Weighted clusters for the SU(3) Heisenberg model on a bond-depleted simple cubic lattice, J = (0.3, 1, 1)

SU(3) spins, each with three colours, sit on an infinite simple cubic lattice with 4/9 of its bonds removed. Its 3D cell has six sites (A1 to A4, B1, B2), and A3(1,0,0) is A3 shifted by (1,0,0) cells. Each cell's ten bonds form three symmetry classes:
class 1, J₁ = 0.3: A1–A3, A1–A3(1,0,0), A2–A4, A2–A4(1,0,0) (making chains)
class 2, J₂ = 1: A1–B2, A2–B1, A3–B1(−1,0,−1), A4–B2(0,1,1) (making three-site paths)
class 3, J₃ = 1: A1–A2, A3–A4 (making dimers)
H = Σ J Pᵢⱼ counts each bond once. Pᵢⱼ swaps two sites' colours. Bound the ground-state energy per site, e.

Bounds are rounded outwards (lower ones down, upper ones up). Gaps and percentages come from the printed numbers.

Let p₁, p₂, p₃ be the means of ⟨P⟩ over each class. Then e = 0.2 p₁ + (2/3)p₂ + (1/3)p₃. The contents of Young diagrams with at most three rows show p₂ ≥ −1 on a bond, p₃ ≥ −1 on a bond and p₁ + p₂ + p₃ ≥ −2 on a three-arm star (A1, A2, A3, B2). Multiplying by 7/15, 2/15 and 0.2 and summing gives e ≥ −1.0000.

Any state bounds e from above. These repeat a unit along the given cell vectors, perhaps with commuting or disjoint gates on top, so that interval arithmetic can evaluate them on the infinite lattice.
optimized unit | repeated by | e ≤
six unentangled spins | (1,0,0) (0,1,0) (0,0,1) | 10⁻⁶
two 9-site clusters | (1,0,0) (0,3,0) (0,1,1) | −0.5810
two 9-site clusters joined by two 3-site gates | (1,0,0) (0,3,0) (0,1,1) | −0.6093

For Anderson's cluster bound, spread one cell's total couplings, 1.2 for p₁, 4 for p₂ and 2 for p₃, over the matching terms in a cluster, to make an operator W. Averaged over its symmetry copies, ⟨W⟩ = 6e in the ground state, so e ≥ λ/6 for its lowest eigenvalue λ. The weights can be tuned, and other terms added with weights that cancel over equivalent places, since neither changes that average. These are four of 28 clusters tried with tuned weights, each the best trade-off of bound and simplicity in its size range, except III, picked as a weaker contrast:
I, A1 with its four neighbours and two further sites: A1, A2, B2, A4(0,−1,−1), B1, A3, A3(1,0,0)
II, A1 with its four neighbours and four further sites: A1, A2, B2, A4(0,−1,−1), B1, A3, A3(1,0,0), A4, A4(1,0,0)
III, B1 with its two neighbours and six further sites: B1, A2, A3(1,0,1), A1, A4(1,0,1), A3, A2(0,0,1), A3(1,0,0), A2(1,0,1)
IV, B1 with its two neighbours and eight further sites: B1, A2, A3(1,0,1), A1, A4(1,0,1), B2, B2(1,1,2), A4, A1(0,0,1), A4(1,0,0), A1(1,0,1)

The table has certified lower bounds on e, with the number of free weights in brackets. The gap is from a row's best bound to the best trial state's energy, relative to 1.0093, that state's depth below the infinite-temperature energy 0.4.
cluster | sites | bonds by class | equal weights | tuned weights | added pair terms | added three-site terms | gap | seconds
I | 7 | 2+3+1 | −0.7812 | −0.7453 (2) | −0.7416 (3) | −0.7406 (5) | 13% | 0.4
II | 9 | 4+3+3 | −0.8551 | −0.7409 (4) | −0.7315 (9) | −0.7308 (27) | 12% | 3
III | 9 | 4+2+2 | −0.8623 | none free | none free | none free | 25% | 0.1
IV | 11 | 4+4+2 | −0.7537 | −0.7194 (1) | −0.7181 (2) | not run | 11% | 7
On IV, tuned weights close 24% of the gap from −0.7537 and added pair terms 0.90%. The 7 sites of I beat the 9 of III by 0.1217.

Number the sites of IV from 1 to 11. Each row's terms share its weight evenly.
for | terms | equal weight | mean in a ground state of that W | tuned weight
p₁ | 2–8, 2–10, 3–9, 3–11 | 1.2 | −0.177 | 1.2
p₂ | 1–2, 1–3 | 2 | −0.658 | 3.4
p₂ | 4–6, 5–7 | 2 | −0.930 | 0.6
p₃ | 2–4, 3–5 | 2 | −0.567 | 2
Equal weights let p₂ be −0.930 on 4–6 but −0.658 on the equivalent 1–2. Tuning gives these two terms the weights 0.30 and 1.7, and both means become −0.754 in a mixture of the tuned W's lowest states. For the Young diagrams [4,4,3], [5,3,3], [5,4,2], [6,3,2], [7,2,2], W's lowest levels are −4.3162, −4.2968, −4.2830, −4.2752, −4.2581, and no other sector goes below the least of them. With these rounded weights, interval Cholesky factorization proves W ≥ −4.3162, so e ≥ −0.7194.

That optimum still tells apart operators that the lattice makes equivalent. Added terms equalize the set below.
added terms | mean beforehand | weight
P on 1–4, 1–5 | 0.065 | −0.2
P on 2–6, 3–7 | 0.147 | 0.2
The four earlier weights are now 1.2, 3.6, 0.4, 2. With this rounding, W ≥ −4.3085, so e ≥ −0.7181, a gain of 0.0013.

So −0.7181 ≤ e ≤ −0.6093, which is 0.6093 to 0.7181 below the unentangled state's 0.
uncertified mean | optimum of cluster IV | best trial state | difference × coefficient in e
p₁ | −0.0658 | 0.3504 | 0.0832
p₂ | −0.7571 | −0.6245 | 0.0884
p₃ | −0.6004 | −0.7893 | −0.0630
The last column adds up to 0.1086, which differs from cluster IV's gap of 0.1088 owing to rounding.

Retuning cluster II, without added terms, at other values of J₃ gives these bounds, beside its uncertified means:
J₃ | e ≥ | p₁ | p₂ | p₃
0.25 | −0.6430 | −0.17 | −0.91 | −0.04
0.5 | −0.6578 | −0.14 | −0.87 | −0.31
0.75 | −0.6925 | −0.09 | −0.82 | −0.51
1.25 | −0.7990 | 0.06 | −0.75 | −0.74
1.5 | −0.8642 | 0.12 | −0.72 | −0.81
2 | −1.0075 | 0.20 | −0.67 | −0.90
Used as a trial state at another J₃, the original ground state has energy e + ((1/3)p₃)(J₃ − 1), which can't be below that row's bound. Since e ≤ −0.6093, J₃ = 0.25 gives p₃ ≤ (−0.6430 + 0.6093)/(−0.25) ≤ 0.135.